How much charge puts BH⁵⁺'s 1sσ level at −19.53125?

An electron in ℝ³ has H = −½Δ − λ(5/r_A + 1/r_B) in atomic units, with A and B fixed 0.8 apart. 1sσ is the lowest level with axial angular momentum 0. We enclose the coupling λ at which its energy is −19.53125.

Bounds are rounded outwards (lower ones down, upper ones up), and the denominator ⟨P·WP⟩ is rounded down. Gaps come from the printed bounds.

Put ξ = (r_A+r_B)/0.8, η = (r_B−r_A)/0.8 and ψ = e^(−2.5ξ)P(ξ,η). Times 2r_Ar_B, the equation becomes LP = λWP, with W = 4.8ξ + 3.2η ≥ 1.6 and
LP = −(ξ²−1)(P_ξξ − 5P_ξ) − 2ξ(P_ξ − 2.5P) − (1−η²)(P_ηη − 6.25P) + 2ηP_η.
L is symmetric for the weight e^(−5ξ), under which ξ and η are independent, with ⟨ξ⟩ = 6/5, ⟨ξ²⟩ = 37/25, ⟨η²⟩ = 1/3, ⟨η⁴⟩ = 1/5, ⟨η⁶⟩ = 1/7, ⟨η⁸⟩ = 1/9, ⟨η¹⁰⟩ = 1/11 and ⟨η¹²⟩ = 1/13.

λ is the lowest eigenvalue of this problem, and Temple's bound needs a floor ρ under the second. The values of 1/λ are the eigenvalues of the attraction relative to −½Δ + 19.53125. For one charge Z they are (4/25)Z times 1 (once), 1/2, 1/3, …, from hydrogen's levels at m = 0. By Weyl's inequality, the sum's second is at most A's second plus B's first. So 1/λ₂ ≤ (4/5)(1/2) + (4/25)(1), and ρ = 25/14 will do. Adding the two top ones already gives λ ≥ 25/24.

L acts as
L(1) = 6.25 + 5ξ − 6.25η²,
L(η) = 8.25η + 5ξη − 6.25η³,
L(η²) = −2 + 12.25η² + 5ξη² − 6.25η⁴,
L(η³) = −6η + 18.25η³ + 5ξη³ − 6.25η⁵,
L(η⁴) = −12η² + 26.25η⁴ + 5ξη⁴ − 6.25η⁶,
so P = 3 + 6η + 8η² + 7η³ + 3η⁴ has LP = 2.75 + 15ξ + 7.5η + 30ξη + 43.25η² + 40ξη² + 90.25η³ + 35ξη³ + 28.75η⁴ + 15ξη⁴ − 43.75η⁵ − 18.75η⁶ and WP = 14.4ξ + 9.6η + 28.8ξη + 19.2η² + 38.4ξη² + 25.6η³ + 33.6ξη³ + 22.4η⁴ + 14.4ξη⁴ + 9.6η⁵.
Then ⟨P·LP⟩/⟨P·WP⟩ ≈ 840.959/699.239, the mean, is between 1.2026 and 1.2027, so λ ≤ 1.2027. The residual f = LP − 1.2WP is
2.75 − 2.28ξ − 4.02η − 4.56ξη + 20.21η² − 6.08ξη² + 59.53η³ − 5.32ξη³ + 1.87η⁴ − 2.28ξη⁴ − 55.27η⁵ − 18.75η⁶.
Averaged over η, f² is about 87.22 − 120.8ξ + 49.13ξ², and its exact coefficients give ⟨f²⟩ ≤ 15.1. The variance is at most ⟨f²/W⟩/⟨P·WP⟩, and W ≥ 1.6 puts that under 15.1/(1.6×699.239) ≤ 0.0135. Temple's bound, mean − variance/(ρ − mean), is λ ≥ 1.2026 − 0.0135/(25/14 − 1.2027) ≥ 1.179.

Goerisch's device recovers what W ≥ 1.6 wastes: for any polynomial w, ⟨f²/W⟩ ≤ 2⟨fw⟩ − ⟨Ww²⟩ + ⟨(f−Ww)²⟩/1.6. From 9.44 at w = 0, the best w of degrees (0,1) in ξ and η gives 8.47 (λ ≥ 1.1818), (1,2) gives 7.24 (λ ≥ 1.1848), (1,4) gives 3.25 (λ ≥ 1.1946), (2,6) gives 2.27 (λ ≥ 1.1970) and (4,8) gives 2.26 (λ ≥ 1.1970).

At w = 0, dropping any term but the 3 from 3 + 6η + 8η² + 7η³ + 3η⁴ leaves [0.22, 1.33] without 6η, [0.10, 1.31] without 8η², [0.46, 1.28] without 7η³ and [1.08, 1.22] without 3η⁴.

Lehmann's method maximizes Temple's bound over all P of given degrees in ξ and η, still with ρ = 25/14. The small w has the same degrees as P, and the large w, which the gap refers to, one more in ξ and two more in η. Each row raises whichever degree turns out to help more.
degrees | λ ≥ (small w) | λ ≥ (large w) | λ ≤ | gap/λ | time
(0,0) | none | none | 1.766 | – | 2 ms
(0,1) | 0.012 | 0.893 | 1.358 | 39% | 3 ms
(0,2) | 1.024 | 1.137 | 1.232 | 7.9% | 4 ms
(0,3) | 1.163 | 1.185 | 1.205 | 1.7% | 6 ms
(0,4) | 1.1928 | 1.1982 | 1.2014 | 0.27% | 8 ms
(0,5) | 1.19759 | 1.20024 | 1.20105 | 0.067% | 10 ms
(1,5) | 1.20030 | 1.20058 | 1.20081 | 0.019% | 30 ms
(1,6) | 1.200702 | 1.200761 | 1.200785 | 0.0020% | 40 ms
(1,7) | 1.200724 | 1.200771 | 1.200784 | 0.0011% | 60 ms

By scaling, charges 5 and 1 at the distance 0.8λ have the energy (−19.53125)/λ². By the virial theorem, distance times energy falls as they part, so BH⁵⁺ at 0.8 has 1sσ above (−19.53125)/1.200771 ≥ −16.27.